The saturation field of the periodic Anderson model on the simple cubic lattice

Spin-½ electrons move on an infinite three-dimensional lattice. Each site i also has a second orbital, labelled i′. The bond vectors, in the lattice basis, are (1,0,0), (0,1,0), (0,0,1). Each site has six bonds.

  H = −Σ_bonds t T_ij + Σ_sites [U₂ d_i′ + ε′ n_i′ − v T_ii′],

with T_ij = Σ_σ (c†_iσ c_jσ + h.c.), n_i = n_i↑ + n_i↓ and d_i = n_i↑ n_i↓. Here t = 1, U₂ = 4, ε′ = −2 and v = 0.5. There are n = 2 electrons per site. A field adds −ω times the total Sᶻ. What is the least ω = ω_c at which the state with all spins up is a ground state?

Bounds are rounded outwards (lower ones down, upper ones up), and Lanczos's values of Δ up. Percentages come from the printed bounds.

A lower bound on ω_c. The polarized state cannot hop, and is an eigenstate of H with energy −2 per site. If one flipped spin changes H by Δ, a dilute gas of them wins for ω < −Δ. Apply S⁻_i, summed over the cells R with phase exp(ik·R) at k = (π, π, π). Lanczos's recursion from this state has the diagonal elements 0, 2/49, ≈0.024724, ≈0.035815, ≈0.044809 and squared couplings 24.5, 175069/4802, ≈38.362, ≈34.959. Numbers marked ≈ are rounded from exact fractions, which the later steps use. Two vectors give Δ = 1/49 − √(1/2401 + 24.5) ≤ −4.9293, and further ones −7.7797, −9.3898 and −10.2170.
A larger basis has every configuration, up to translation, that H reaches in a few steps from a flip within one site. With 82 of them, the lowest Δ is about −2.050 at k = (0, 0, 0), −2.704 at (0, 0, π/2), −3.636 at (0, 0, π), −5.251 at (0, π, π/2), −6.104 at (0, π, π), −6.803 at (2π/3, 2π/3, 2π/3) and −7.830 at (π, π, π). At k = (π, π, π) the proved bounds are:
steps | configurations | ω_c is at least
1 | 22 | 5.0098
2 | 82 | 7.8303
3 | 214 | 9.4385
4 | 450 | 10.3102
5 | 822 | 10.8180
The flip can also fall apart. A hole at k = (π, π, π) changes H by at most −6.0311, and a distant down electron at k = (0, 0, 0) by at most −6.0311, so ω_c ≥ 12.0622, which is better.

An upper bound. Spread the terms of one cell of H − ωSᶻ over equivalent places in a cluster operator h. The whole is then a positive sum of symmetric copies of h, so if all spins up is lowest in each, it is an exact ground state. The table has the least ω for which this was proved, with each type of term's total shared equally and with the shares optimized. Sites are named by position, so 100 is the site at (1,0,0).
row | sites | bonds | equal weights | optimized | excess over 12.0622 | seconds
(a) | 000 001 | 1 | 12.063 | 12.063 | 0.0066% | <0.1
(b) | 000 001 010 | 2 | 12.788 | 12.063 | 0.0066% | 0.3
(c) | 000 001 010 011 | 4 | 12.063 | 12.063 | 0.0066% | 6
(d) | 000 001 010 100 | 3 | 13.913 | 12.063 | 0.0066% | 14

Row (a), with sites numbered from 1 as listed, has bonds 12. At ω = 12.07, take
  h = −0.5(T_11′ + T_22′)/2 − 3 T_12 + 4(d_1′ + d_2′)/2 − 2(n_1′ + n_2′)/2 − 12.07(Sᶻ_1 + Sᶻ_2)/2 − 12.07(Sᶻ_1′ + Sᶻ_2′)/2.
All spins up has −14.07. With Sᶻ lower by ½, 1, 3/2, … the lowest levels exceed that by about 0.002, 0.004, 3.98, 6.04, 10.02, 12.07, 18.11, 24.14. So ω_c ≤ 12.07. The table's 12.063 has a separate certificate, not shown, with less rounded coefficients.

Once optimized, all rows tie. Result: 12.0622 ≤ ω_c ≤ 12.063. So no larger complex can lie more than 0.0008 per flip below the best of the trial states. The upper bound comes from the separate certificate for row (a).